First hole band in a continuum model of WSe₂/MoS₂ at 1°

Take a moiré period of 7.6 nm and a mass of 0.43 mₑ, rounded so that a wave p = (h, j), in reciprocal vectors 60° apart, costs 81|p|² = 81(h² + hj + j²) meV. Summing over g = (1, 0), (−1, 1), (0, −1), and with illustrative couplings, one valley's holes see −42 Σ cos(g·r + 55°). K is (1/3, 1/3). With bands E₁(k) ≤ E₂(k) ≤ …, bound the first one's width W and the gap Δ = min E₂ − max E₁.

Bounds not marked as approximate are rounded outwards (lower ones down, upper ones up), scaled squared distances up and margins down. Percentages and bounds on W and Δ come from the printed numbers.

The potential is at least −72.3, so H ≥ 81|p|² − 72.3. Using that on the waves beyond a cutoff, in the Schur complement, gives a lower matrix to set against Ritz's. At Γ and ±K, combine each wave with its turns by 120°, which takes (1, 0) to (−1, 1), and by 240°, weighted by 1, ωᵐ and ω²ᵐ, with ω = exp(2πi/3). H conserves this rotation index m, and the waves with |p|² ≤ 1/3 give these small matrices:

k | m | diagonal entry | lowest level ≤ | with more waves
Γ | 0 | 0 | 0 | [−20.1, −20.0]
Γ | 1 | – | – | [56.1, 56.2]
Γ | 2 | – | – | [56.1, 56.2]
K | 0 | 27 − 42 cos 55° ≈ 2.91 | 3.0 | [−6.2, −6.1]
K | 1 | 27 − 42 cos 175° ≈ 68.84 | 68.9 | [40.7, 40.8]
K | 2 | 27 − 42 cos 295° ≈ 9.25 | 9.3 | [2.6, 2.7]

Time reversal gives −K the levels of K, with m = 1 and 2 exchanged. In the whole zone |k| ≤ 1/√3, and one lower matrix serves for all levels below 40 if the omitted waves lie higher:

waves | omitted waves at least | upper − lower for E₁ and E₂ at the corners
13 | 81(√4 − 1/√3)² − 72.3 ≈ 92 | up to about 8.6
19 | 81(√7 − 1/√3)² − 72.3 ≈ 274 | up to about 0.14
37 | 81(√12 − 1/√3)² − 72.3 ≈ 603 | up to about 0.00045

The symmetry k → −k, the rotations and a mirror with complex conjugation leave 1/12 of the zone, a triangle with corners Γ = (0, 0), M = (1/2, 0) and K = (1/3, 1/3). Cut it into cells, and let μ ≤ E₁ be the lower matrix's least eigenvalue. For any point c, μ − 81|k − c|² is concave in k, so its least value at the corners bounds the whole cell. With rounded entries, four triangles give E₁ ≥ −20.3:

corners | μ there | c | 81 × squared distance to c | least difference
Γ, (1/4, 0), (1/12, 1/12) | −20.1, −16.3, −18.8 | (0.03, 0) | 0.1, 4.0, 1.2 | −20.3
(1/12, 1/12), (1/4, 0), (1/6, 1/6) | −18.8, −16.3, −15.0 | (1/12, 1/12) | 0, 1.7, 1.7 | −18.8
(1/6, 1/6), M, K | −15.0, −9.4, −6.2 | (0.2, 0.15) | 0.1, 5.5, 6.2 | −15.1
(1/4, 0), M, (1/6, 1/6) | −16.3, −9.4, −15.0 | (0.24, 0.02) | 0.1, 5.1, 1.4 | −16.4

From above, freeze each cell's lowest state at its centre. Its energy is convex in k, so the corners prove E₁ ≤ −3.2:

corners | frozen state's energy there
Γ, M, (1/6, 1/6) | −18.3, −3.8, −14.7
(1/6, 1/6), (1/3, 1/12), (1/4, 1/4) | −14.6, −11.5, −9.2
(1/4, 1/4), (1/3, 1/12), K | −9.3, −10.8, −3.2
(1/3, 1/12), M, K | −10.3, −8.5, −3.4

E₂ is bounded from below like E₁, after adding to the lower matrix a large multiple of the projector on the centre's lowest state, which has rank one. Conversely, E₁ ≤ −20.02140 at Γ, E₁ ≥ −6.15471 at K and E₂ ≤ 2.62490 at K, so Δ ≤ 8.77961 and W ≥ 13.86669. The slack is the distance to that, as a share of it. Now bisect the worst cell repeatedly, each half keeping its parent's bound if that is better. Here the corner values and distances aren't rounded.

triangles, at most | min E₁ ≥ | max E₁ ≤ | min E₂ ≥ | W ≤ | slack | time
4 | −20.1 | −3.2 | 0.6 | 16.9 | 22% | 69 ms
16 | −20.03 | −5.90 | 2.52 | 14.13 | 1.9% | 0.3 s
64 | −20.02144 | −6.15435 | 2.62481 | 13.86709 | 0.0029% | 0.9 s

So 13.86669 ≤ W ≤ 13.86709 and 8.77916 ≤ Δ ≤ 8.77961 meV. The band is isolated, with Δ/W ≥ 0.63, and has m = 0, 0 and 0 at Γ, K and −K.

As the amplitude varies from its 42 meV, these are the lowest state's m and the least margin by which it lies below the next:

amplitude | Γ | K | −K
2 | 0, by 79 | 0, by 0.30 | 0, by 0.30
6 | 0, by 75 | 0, by 0.96 | 0, by 0.96
20 | 0, by 66 | 0, by 3.6 | 0, by 3.6
60 | 0, by 54 | 0, by 13 | 0, by 13